Choosing N-representability conditions beyond P, Q and G: 6 electrons in 6 orbitals of the molecule C=CBN with its C2–H7 bond stretched to 1.65 Å

The molecule C₂H₆BN (SMILES C=CBN, with its heavy atoms numbered from the left), with its C2–H7 bond stretched from 1.09 to 1.65 Å. Bond lengths in Å: C1–C2 1.33; C2–B 1.56. We keep 6 electrons in 6 localized RHF/cc-pVDZ orbitals, and freeze the other 24. Filled in the mean field: 1 = σ(C2–B), 2 = σ(C2–H7), 3 = π(C1–C2). Empty: 4 = π*(C1–C2), 5 = σ*(C2–H7), 6 = σ*(C2–B).

H = Σ h_pq E_pq + ½ Σ (pq|rs)(E_pq E_rs − δ_qr E_ps), where E_pq = a_p†a_q + b_p†b_q, and a and b annihilate up and down electrons. Our bounds are for this finite model, defined by these rounded integrals, with h_pq = h_qp, (pq|rs) = (qp|rs) = (rs|pq) and all others zero. Repulsion integrals under 10 were replaced by their mean field. All energies are in millihartree.
h11 = −2803, h22 = −2274, h33 = −2187, h44 = −1949, h55 = −2060, h66 = −1692, h12 = −90, h15 = −41, h16 = −325, h25 = −387, h26 = −31, h34 = 355, h56 = −36
(11|11) = 684, (11|22) = 355, (11|33) = 385, (11|44) = 408, (11|55) = 410, (11|66) = 592, (22|22) = 518, (22|33) = 313, (22|44) = 330, (22|55) = 516, (22|66) = 324, (33|33) = 440, (33|44) = 458, (33|55) = 352, (33|66) = 354, (44|44) = 506, (44|55) = 378, (44|66) = 372, (55|55) = 562, (55|66) = 376, (66|66) = 567
(12|12) = 20, (13|13) = 27, (14|14) = 32, (15|15) = 27, (16|16) = 127, (23|23) = 10, (24|24) = 13, (25|25) = 157, (26|26) = 13, (34|34) = 131, (35|35) = 10, (36|36) = 11, (45|45) = 16, (46|46) = 17, (56|56) = 20
(11|12) = −12, (11|15) = −14, (11|16) = 64, (11|25) = 120, (11|26) = 23, (11|34) = −121, (22|12) = 32, (22|15) = 28, (22|16) = 67, (22|25) = −10, (22|34) = −76, (33|16) = 68, (33|25) = 89, (33|56) = −21, (44|16) = 89, (44|25) = 103, (44|56) = −19, (55|12) = 27, (55|15) = 23, (55|16) = 97, (55|25) = 24, (55|26) = −10, (55|34) = −95, (66|12) = −14, (66|15) = −14, (66|16) = 29, (66|25) = 108, (66|26) = 22, (66|34) = −102, (66|56) = −10
(12|15) = 22, (12|16) = 16, (12|56) = 13, (13|14) = −28, (13|36) = 10, (13|46) = −17, (14|24) = 11, (14|36) = −13, (14|45) = 10, (14|46) = 21, (15|56) = 18, (16|25) = 45, (16|26) = −12, (16|34) = −42, (16|56) = −10, (23|24) = −10, (23|45) = −11, (24|35) = −10, (24|45) = 13, (25|34) = −40, (25|56) = −11, (26|56) = 12, (35|45) = −12, (36|46) = −12

How cheaply can we bound the energy E of the lowest singlet to within 0.7? The variational 2-RDM (two-electron reduced density matrix) lower bound, or bootstrap, is a semidefinite program. Its unknowns are the one- and two-body moments (expectation values), and it minimizes ⟨H⟩ under conditions that the true state meets. The moments that it finds, the minimizer, need not be those of any state. They can be taken real, and averaged over spin rotations and the changes of orbitals' signs that leave H unchanged. We start with the sum rules ⟨N⟩ = 6, ⟨E_pq N⟩ = 6⟨E_pq⟩ and ⟨S²⟩ = 0, and with ⟨O†O⟩ ≥ 0 for every O that removes two electrons (the P condition), adds two (Q) or moves one (G). At each step we try further conditions, going on to larger ones, up to a limit, if none gains much. We shortlist them by their results, and from that list keep the cheapest that meets the target, or else the cheapest that gains at least half as much as the best.

For orbital 1, say, α1 = a1†a1, β1 = b1†b1, α1′ = 1 − α1, n1 = E11, m1 = 2 − n1, S1 is its spin, and z1 and s1 project on zero and single occupation. A configuration lists the number of electrons in each orbital. The upper bound comes from a trial state, here the lowest singlet eigenvector, at −8859.66. Its main configurations, with their weights rounded down, are 222000 92.6%, 202020 2.9%, 220200 2.9%, 022002 0.38%, 211110 0.35%, 121101 0.17%. Numbers are computed in floating point unless they are called proved. Proved bounds are rounded outwards. Unproved energies and gains can be off by 1 in their last digit, as we round them so that they add up. Working uses the printed numbers, an expectation value given without working uses the unrounded moments, and a 0 may be a small number rounded.

Step 1. P, Q and G give −8864.83, which leaves a gap of 5.17. We show a few of the moments, rounded, in units of 10⁻⁴. We mostly pick ones that differ a lot from the trial state's, or that a test below depends on.
moment | meaning | trial state | minimizer
z1 | σ(C2–B) empty | 47 | 69
m2n4 | holes in σ(C2–H7) times electrons in π*(C1–C2) | 88 | 219
m3n4 | holes in π(C1–C2) times electrons in π*(C1–C2) | 1286 | 1429
n4n5 | electrons in π*(C1–C2) times electrons in σ*(C2–H7) | 84 | 236
S1·S6 | spin correlation of σ(C2–B) and σ*(C2–B) | −20 | −22
E43² | a pair from π(C1–C2) to π*(C1–C2) | −3442 | −3588
E32E54 | electrons from σ(C2–H7) to π(C1–C2) and from π*(C1–C2) to σ*(C2–H7) | 417 | 571
Against the trial state, the minimizer changes the terms of H that move no electrons by +6.0. Among the others, it saves most on moving a pair from π(C1–C2) to π*(C1–C2) (−1.9), then a pair from σ(C2–B) to σ*(C2–B) (−1.9), then a pair from σ(C2–H7) to σ*(C2–H7) (−1.5).
With K = n4 + n5 + n6 electrons excited, ⟨K(K − 1)⟩/⟨K⟩ would be 1 for double excitations alone. It is 1.09 in the trial state and 1.45 in the minimizer, whose excitations come in larger bunches.

To find the numbered tests, we scan thousands of simple inequalities at the minimizer, and pick a few that it breaks, favouring short ones with a large estimated gain. For contrast, we sometimes add one that it meets.

Erdahl's T1 condition is ⟨O†O + OO†⟩ ≥ 0 for any sum O of products of three annihilators. The three-body terms cancel.
(1) This tests the amplitude for moving two electrons from σ(C2–H7) and π*(C1–C2) to π(C1–C2) and σ*(C2–H7) with the T1 operators u = a2b3a4, v = b2a3a4 and w = a3b3a5, writing (u,v) for ⟨u†v + vu†⟩.
(u,u) = ⟨α2β3α4 + α2′β3′α4′⟩ = ⟨α4 + α2′β3′ − α2′α4 − β3′α4⟩ = 365 + 54 − 52 − 354 = 13
(v,v) = ⟨β2α3α4 + β2′α3′α4′⟩ = ⟨α4 + β2′α3′ − β2′α4 − α3′α4⟩ = 365 + 54 − 58 − 361 = 0
(w,w) = ⟨α3β3α5 + α3′β3′α5′⟩ = ⟨α5 + α3′β3′ − α3′α5 − β3′α5⟩ = 358 + 349 − 49 − 54 = 604
(u,v) = ⟨−a2†b3†b2a3⟩ = −13
(u,w) = ⟨a3†a5†a4a2⟩ = 153
(v,w) = ⟨−a5†b3†b2a4⟩ = −133
For O = 2u − 2v − w, (O,O) = 4(13) + 4(0) + 604 − 8(−13) − 4(153) + 4(−133) = −384, which is impossible. The trial state gives 111. Mixing in 384/495 ≈ 78% of the trial state would repair it, so alone it can close at most that much of the gap.

(2) W = 2 S1·S6 + S1·S3 vanishes unless σ(C2–B) has an unpaired electron. If only orbital 6 has one too, W ≥ −3/2, and if only 3 has, W ≥ −¾. If both have, W is ¾ in the quartet and −¾ ± ½√3 in the doublets. So, rounding down, W ≥ −(13/8) s1.
⟨(13/8) s1 + 2 S1·S6 + S1·S3⟩ = (13/8)(25) + 2(−22) + (−10) ≈ −13.4, which is impossible. The trial state gives 14. So alone it can close at most 13.4/27.4 ≈ 49% of the gap.

(3) Let T = S1 + S4 + S6, the spin of σ(C2–B), π*(C1–C2) and σ*(C2–B), and X = s6 − s1 − s4. If just 6 is singly occupied, X = 1 and a spin is left over, so T² ≥ ¾. Otherwise X ≤ 0. So T² ≥ ¾X.
⟨T² − ¾X⟩ = ⟨(3/2) s1 + (3/2) s4 + 2 S1·S4 + 2 S1·S6 + 2 S4·S6⟩ = (3/2)(25) + (3/2)(16) + 2(7) + 2(−22) + 2(−10) = 11.5, so it holds. The trial state gives 88.

T2 is like T1, but for products of a creator followed by two annihilators. Braces limit O to some orbitals. Three sets in braces give the orbitals for each of O's three factors. Doublet or quartet limits O to that spin. We can ask that a few orbitals have a positive reduced density matrix, with only the electron numbers and spins that the other orbitals can complete. Its higher moments are new unknowns, shared with any other condition on those orbitals.
A condition's cost is its number of Lagrange multipliers: one for an equation or inequality, and r(r + 1)/2 for each spin block with r rows, which makes 2034 for P, Q and G. Its least eigenvalue is that of its matrix at the current minimizer, in the moments' units, with a row for each distinct product of operators. Its gain is the rise in the bound when we add it and solve again. A density matrix has a row for each allowed state. Higher moments are chosen to make the least eigenvalue as large as possible, even where kept conditions share them.
To search for good orbitals for a type of condition, we estimate the gains of many choices, solve with up to three of the most promising, and list the best. Other candidates may just take the orbitals of a numbered test. In all we solve with 15 conditions, and list 9.
condition | cost | least eigenvalue | gain
(3) alone | 1 | – | 0.00
(2) alone | 1 | – | 0.06
(1) alone | 1 | – | 0.24
density matrix of {1,2,6} | 105 | −2.1 | 0.65
(2) for every choice of orbitals | 120 | – | 0.07
T1 on {2,3,4,5} | 220 | −48 | 1.29
quartet T2 on {2,3,4,5} | 300 | −54 | 1.41
T2 on {4,5}†{4,5}{2,3,4} | 308 | −52 | 1.29
density matrices of {1,2,5}, {1,2,6} and {1,5,6} | 315 | −2.3 | 1.00
We keep T1 on {2,3,4,5}, and the gap falls to 3.88.

Step 2.
moment | meaning | trial state | minimizer
z1 | σ(C2–B) empty | 47 | 66
m1n4 | holes in σ(C2–B) times electrons in π*(C1–C2) | 42 | 129
m2n5 | holes in σ(C2–H7) times electrons in σ*(C2–H7) | 1303 | 1350
n4n6 | electrons in π*(C1–C2) times electrons in σ*(C2–B) | 28 | 110
E41E63 | electrons from σ(C2–B) to π*(C1–C2) and from π(C1–C2) to σ*(C2–B) | 132 | 383
⟨K(K − 1)⟩/⟨K⟩ is 1.25, against 1.09 in the trial state.

(4) The spin of σ(C2–B) can't pair fully with π(C1–C2) and σ*(C2–B) at once. They have spin j ≤ 1, and its product with a spin ½ is at least −(j + 1)/2. So S1·(S3 + S6) ≥ −s1.
⟨s1 + S1·S3 + S1·S6⟩ = 31 + (−16) + (−21) = −6, which is impossible. The trial state gives 8.7. So alone it can close at most 6/14.7 ≈ 41% of the gap.

(5) The spin of π*(C1–C2) can couple to σ(C2–B) only while that holds one electron, and S1·S4 is −¾ in a singlet and ¼ in a triplet. So S1·S4 ≤ ¼ s1.
⟨¼ s1 − S1·S4⟩ = ¼(31) − 13 = −5.25, which is impossible. The trial state gives 5.8. So alone it can close at most 5.25/11.05 ≈ 48% of the gap.

(6) This tests the amplitude for moving a pair from σ(C2–B) to σ(C2–H7) with the T1 operators u = a2b2a5 and v = a1b1a5.
(u,u) = ⟨α2β2α5 + α2′β2′α5′⟩ = ⟨α5 + α2′β2′ − α2′α5 − β2′α5⟩ = 352 + 324 − 345 − 330 = 1
(v,v) = ⟨α1β1α5 + α1′β1′α5′⟩ = ⟨α5 + α1′β1′ − α1′α5 − β1′α5⟩ = 352 + 66 − 23 − 23 = 372
(u,v) = ⟨a2†b2†b1a1⟩ = 70
For O = 6u − v, (O,O) = 36(1) + 372 − 12(70) = −432, which is impossible. The trial state gives 176.

We solve with 19 conditions, and list 11.
condition | cost | least eigenvalue | gain
(4) alone | 1 | – | 0.03
(5) alone | 1 | – | 0.02
T1 on {5}{1,2}{1,2} | 11 | −13 | 0.17
(5) for every choice of orbitals | 30 | – | 0.02
T1 on {1,2,5} | 37 | −13 | 0.23
density matrix of {1,2,5} | 105 | −1.4 | 0.45
density matrix of {1,3,6} | 105 | −0.28 | 0.09
quartet T2 on {1,2,3,4,6}†{1,6}{3,6} | 120 | −9.2 | 0.49
quartet T1 | 210 | −10 | 0.18
quartet T2 on {2,3,4,5} | 300 | −6.2 | 0.15
T2 on {1,6}†{1,3,4}{3,4,6} | 484 | −26 | 0.69
The last addition has cut the gain of quartet T2 on {2,3,4,5} from 1.41 to 0.15. We keep the density matrix of {1,2,5}, and the gap falls to 3.43.

Step 3.
moment | meaning | trial state | minimizer
m1m3 | holes in σ(C2–B) times holes in π(C1–C2) | 28 | 117
m3n4 | holes in π(C1–C2) times electrons in π*(C1–C2) | 1286 | 1374
m3n6 | holes in π(C1–C2) times electrons in σ*(C2–B) | 29 | 109
E61² | a pair from σ(C2–B) to σ*(C2–B) | −1297 | −1412
E41E63 | electrons from σ(C2–B) to π*(C1–C2) and from π(C1–C2) to σ*(C2–B) | 132 | 341
⟨K(K − 1)⟩/⟨K⟩ is 1.28, against 1.09 in the trial state.

(7) This tests the amplitude for moving a pair from σ(C2–B) to π(C1–C2) with the T1 operators u = a3b3a4, v = a1b3a6, w = a1b1a4 and x = b1a2a4.
(u,u) = ⟨α3β3α4 + α3′β3′α4′⟩ = ⟨α4 + α3′β3′ − α3′α4 − β3′α4⟩ = 361 + 329 − 347 − 340 = 3
(v,v) = ⟨α1β3α6 + α1′β3′α6′⟩ = ⟨α6 + α1′β3′ − α1′α6 − β3′α6⟩ = 76 + 35 − 74 − 31 = 6
(w,w) = ⟨α1β1α4 + α1′β1′α4′⟩ = ⟨α4 + α1′β1′ − α1′α4 − β1′α4⟩ = 361 + 62 − 27 − 33 = 363
(x,x) = ⟨β1α2α4 + β1′α2′α4′⟩ = ⟨α4 + β1′α2′ − β1′α4 − α2′α4⟩ = 361 + 21 − 33 − 23 = 326
(u,v) = ⟨a1†a6†a4a3⟩ = 3
(u,w) = ⟨a3†b3†b1a1⟩ = 40
(u,x) = ⟨−a3†b3†b1a2⟩ = −37
(v,w) = ⟨a6†b3†b1a4⟩ = 57
(v,x) = 0
(w,x) = ⟨a2†a1β1′ − a2†a1α4⟩ = 4 − (−2) = 6
For O = 10u + 7v − 2w + x, (O,O) = 100(3) + 49(6) + 4(363) + 326 + 140(3) − 40(40) + 20(−37) − 28(57) + 14(0) − 4(6) = −1168, which is impossible. The trial state gives 452.

We solve with 12 conditions, and list 6.
condition | cost | least eigenvalue | gain
density matrix of {1,2,6} | 105 | −0.90 | 0.20
T1 on {3,4}{3,4}{1,2,5,6} | 146 | −24 | 0.40
T1 on {1,3}{4,6}{1,2,3} | 157 | −13 | 0.49
density matrices of {1,2,6}, {1,3,6} and {1,4,5} | 315 | −1.2 | 0.37
quartet T2 on {1,2,3,5,6}†{1,4,6}{3,4,6} | 465 | −14 | 0.76
T2 on {1,6}†{1,3,4}{3,4,6} | 484 | −21 | 0.58
We keep T1 on {3,4}{3,4}{1,2,5,6}, and the gap falls to 3.03.

Step 4.
moment | meaning | trial state | minimizer
m1m2 | holes in σ(C2–B) times holes in σ(C2–H7) | 31 | 87
m2n6 | holes in σ(C2–H7) times electrons in σ*(C2–B) | 35 | 89
m3n4 | holes in π(C1–C2) times electrons in π*(C1–C2) | 1286 | 1356
E31E32 | electrons from σ(C2–B) to π(C1–C2) and from σ(C2–H7) to π(C1–C2) | 26 | 70
E42E53 | electrons from σ(C2–H7) to π*(C1–C2) and from π(C1–C2) to σ*(C2–H7) | 355 | 508
Against the trial state, the minimizer changes the terms of H that move no electrons by +4.3. Among the others, it saves most on moving two electrons from σ(C2–H7) and π(C1–C2) to π*(C1–C2) and σ*(C2–H7) (−1.4), then two electrons from σ(C2–B) and π(C1–C2) to π*(C1–C2) and σ*(C2–B) (−1.2), then a pair from σ(C2–B) to σ*(C2–B) (−1.0).

(8) This tests the amplitude for moving two electrons from σ(C2–B) and σ(C2–H7) to π(C1–C2) with the T1 operators u = a3b3a4, v = a1b1a4, w = a1b2a4 and x = b1a2a4.
(u,u) = ⟨α3β3α4 + α3′β3′α4′⟩ = ⟨α4 + α3′β3′ − α3′α4 − β3′α4⟩ = 362 + 319 − 343 − 335 = 3
(v,v) = ⟨α1β1α4 + α1′β1′α4′⟩ = ⟨α4 + α1′β1′ − α1′α4 − β1′α4⟩ = 362 + 60 − 19 − 24 = 379
(w,w) = ⟨α1β2α4 + α1′β2′α4′⟩ = ⟨α4 + α1′β2′ − α1′α4 − β2′α4⟩ = 362 + 21 − 19 − 28 = 336
(x,x) = ⟨β1α2α4 + β1′α2′α4′⟩ = ⟨α4 + β1′α2′ − β1′α4 − α2′α4⟩ = 362 + 21 − 24 − 21 = 338
(u,v) = ⟨a3†b3†b1a1⟩ = 43
(u,w) = ⟨a3†b3†b2a1⟩ = 35
(u,x) = ⟨−a3†b3†b1a2⟩ = −35
(v,w) = ⟨−b2†b1α1′ + b2†b1α4⟩ = −5 + (−5) = −10
(v,x) = ⟨a2†a1β1′ − a2†a1α4⟩ = 5 − (−4) = 9
(w,x) = ⟨−a1†b2†b1a2⟩ = 2
For O = 10u − v − w + x, (O,O) = 100(3) + 379 + 336 + 338 − 20(43) − 20(35) + 20(−35) + 2(−10) − 2(9) − 2(2) = −949, which is impossible. The trial state gives 316.

We solve with 25 conditions, and list 10.
condition | cost | least eigenvalue | gain
(8) with any coefficients | 10 | −8.7 | 0.06
density matrix of {1,2,6} | 105 | −0.85 | 0.25
quartet T2 on {1,3,4,5,6}†{1,6}{3,6} | 120 | −8.0 | 0.36
T1 on {1,2,5,6} | 220 | −16 | 0.37
T1 on {3,4}{1,2,4,6}{1,2,4,6} | 451 | −12 | 0.58
quartet T2 on {1,2,3,5,6}†{1,4,6}{3,4,6} | 465 | −13 | 0.60
T2 on {1,2,3,4}†{1,4}{1,6} | 484 | −11 | 0.41
T1 on {1,2,3,4,6} | 875 | −15 | 0.88
T2 on {1,2,3,4}†{4,6}{1,3,6} | 1200 | −13 | 0.65
T1 on {1,3}{3,4,5,6}{1,2,4,5,6} | 1264 | −16 | 1.14
We keep T1 on {3,4}{1,2,4,6}{1,2,4,6}, and the gap falls to 2.45.

Step 5.
moment | meaning | trial state | minimizer
m1m3 | holes in σ(C2–B) times holes in π(C1–C2) | 28 | 79
m1n5 | holes in σ(C2–B) times electrons in σ*(C2–H7) | 36 | 90
m1n6 | holes in σ(C2–B) times electrons in σ*(C2–B) | 210 | 240
E21² | a pair from σ(C2–B) to σ(C2–H7) | 56 | 116
E52E43 | electrons from σ(C2–H7) to σ*(C2–H7) and from π(C1–C2) to π*(C1–C2) | 815 | 941

(9) This tests the amplitude for moving a pair from σ(C2–B) to σ(C2–H7) with the T1 operators u = a1b1a6, v = a2b2a6, w = a3b3a6 and x = a1b1a5.
(u,u) = ⟨α1β1α6 + α1′β1′α6′⟩ = ⟨α6 + α1′β1′ − α1′α6 − β1′α6⟩ = 70 + 58 − 67 − 53 = 8
(v,v) = ⟨α2β2α6 + α2′β2′α6′⟩ = ⟨α6 + α2′β2′ − α2′α6 − β2′α6⟩ = 70 + 327 − 16 − 17 = 364
(w,w) = ⟨α3β3α6 + α3′β3′α6′⟩ = ⟨α6 + α3′β3′ − α3′α6 − β3′α6⟩ = 70 + 314 − 16 − 19 = 349
(x,x) = ⟨α1β1α5 + α1′β1′α5′⟩ = ⟨α5 + α1′β1′ − α1′α5 − β1′α5⟩ = 359 + 58 − 21 − 24 = 372
(u,v) = ⟨a2†b2†b1a1⟩ = 58
(u,w) = ⟨a3†b3†b1a1⟩ = 42
(u,x) = ⟨a6†a5 − a6†a5α1′ − a6†a5β1′⟩ = 25 − 2 − 2 = 21
(v,w) = ⟨a3†b3†b2a2⟩ = 44
(v,x) = 0
(w,x) = 0
For O = 17u − 2v − 2w − x, (O,O) = 289(8) + 4(364) + 4(349) + 372 − 68(58) − 68(42) − 34(21) + 8(44) + 4(0) + 4(0) = −1626, which is impossible. The trial state gives 535. So alone it can close at most 1626/2161 ≈ 75% of the gap.

T2′ extends T2 by letting each of its two squares add its own single annihilators, on any of the same orbitals, to O. Occupation probabilities are only the diagonal of a density matrix: each pattern of up and down electrons on the orbitals gets a nonnegative probability.
We solve with 22 conditions, and list 12.
condition | cost | least eigenvalue | gain
(9) alone | 1 | – | 0.11
occupation probabilities of {1,5,6} | 36 | −0.11 | 0.00
T1 on {5,6}{1,2,3}{1,2,3} | 192 | −6.7 | 0.19
quartet T1 | 210 | −5.4 | 0.13
T1 on {1,2,5,6} | 220 | −14 | 0.41
density matrices of {1,2,6}, {1,3,6}, {1,4,6} and {1,5,6} | 420 | −0.87 | 0.43
T1 on {1,5,6}{1,2,3,5}{1,2,3,6} | 796 | −15 | 0.64
T2 on {1,2,3,6}†{1,6}{1,3,4} | 1200 | −6.6 | 0.34
T1 on {1,3}{3,4,5,6}{1,2,4,5,6} | 1264 | −13 | 0.59
all of T1 | 2695 | −20 | 1.37
quartet T2 on {1,2,4,5,6}†{1,2,4,5,6}{2,3,4,5,6} | 2850 | −14 | 1.17
T2′ on {1,2,5,6} | 2928 | −21 | 0.61
We keep all of T1, and the gap falls to 1.08.

Step 6.
moment | meaning | trial state | minimizer
n4 | electrons in π*(C1–C2) | 679 | 697
m1n4 | holes in σ(C2–B) times electrons in π*(C1–C2) | 42 | 59
m1n5 | holes in σ(C2–B) times electrons in σ*(C2–H7) | 36 | 55
E52² | a pair from σ(C2–H7) to σ*(C2–H7) | −3453 | −3485
E52E43 | electrons from σ(C2–H7) to σ*(C2–H7) and from π(C1–C2) to π*(C1–C2) | 815 | 943

We solve with 11 conditions, and list 7.
condition | cost | least eigenvalue | gain
density matrix of {1,2,4,5} | 860 | −0.14 | 0.12
quartet T2 on {1,2,3,4,5,6}†{1,5,6}{2,3,4,5,6} | 2628 | −5.6 | 0.23
T2 on {4,5,6}†{1,2,4,5}{2,4,5,6} | 2880 | −4.1 | 0.08
quartet T2 | 4095 | −6.2 | 0.30
T2 on {1,2,3,5,6}†{1,6}{2,3,4,5,6} | 5595 | −6.4 | 0.17
T2′ on {1,2,4,5,6} | 10455 | −8.1 | 0.25
T2 on {1,2,4,5,6}†{1,2,3,4,5,6}{1,2,3,4,5,6} | 19140 | −9.1 | 0.61
We keep T2 on {1,2,4,5,6}†{1,2,3,4,5,6}{1,2,3,4,5,6}, and the gap falls to 0.47.

These six additions cost 22757, and meet the target. Leaving out each addition in turn would lose 0.00, 0.00, 0.00, 0.00, 0.15 and 0.61. So all of T1, the costliest that the target can spare, could now be dropped, which would save 2695 and leave a gap of 0.62. For comparison, P, Q and G would leave 1.10 with all of T1 at a cost of 2695, or 0.13 with all of T2′ at a cost of 30201.

For the conditions that we kept, the Lagrange multipliers write H as a constant plus terms with nonnegative expectation values (a sum-of-squares certificate, too long to print). Rounding them and the trial state, checking in exact arithmetic and rounding the result outwards proves −8860.14 ≤ E ≤ −8859.66.
Evaluating the certificate in the trial state shows where the remaining gap is, rounded so as to add up: 0.02 in P, 0.03 in Q, 0.16 in G, 0.01 in the density matrix of {1,2,5}, 0.05 in all of T1 and 0.20 in T2 on {1,2,4,5,6}†{1,2,3,4,5,6}{1,2,3,4,5,6}. The other conditions have under 0.01 each.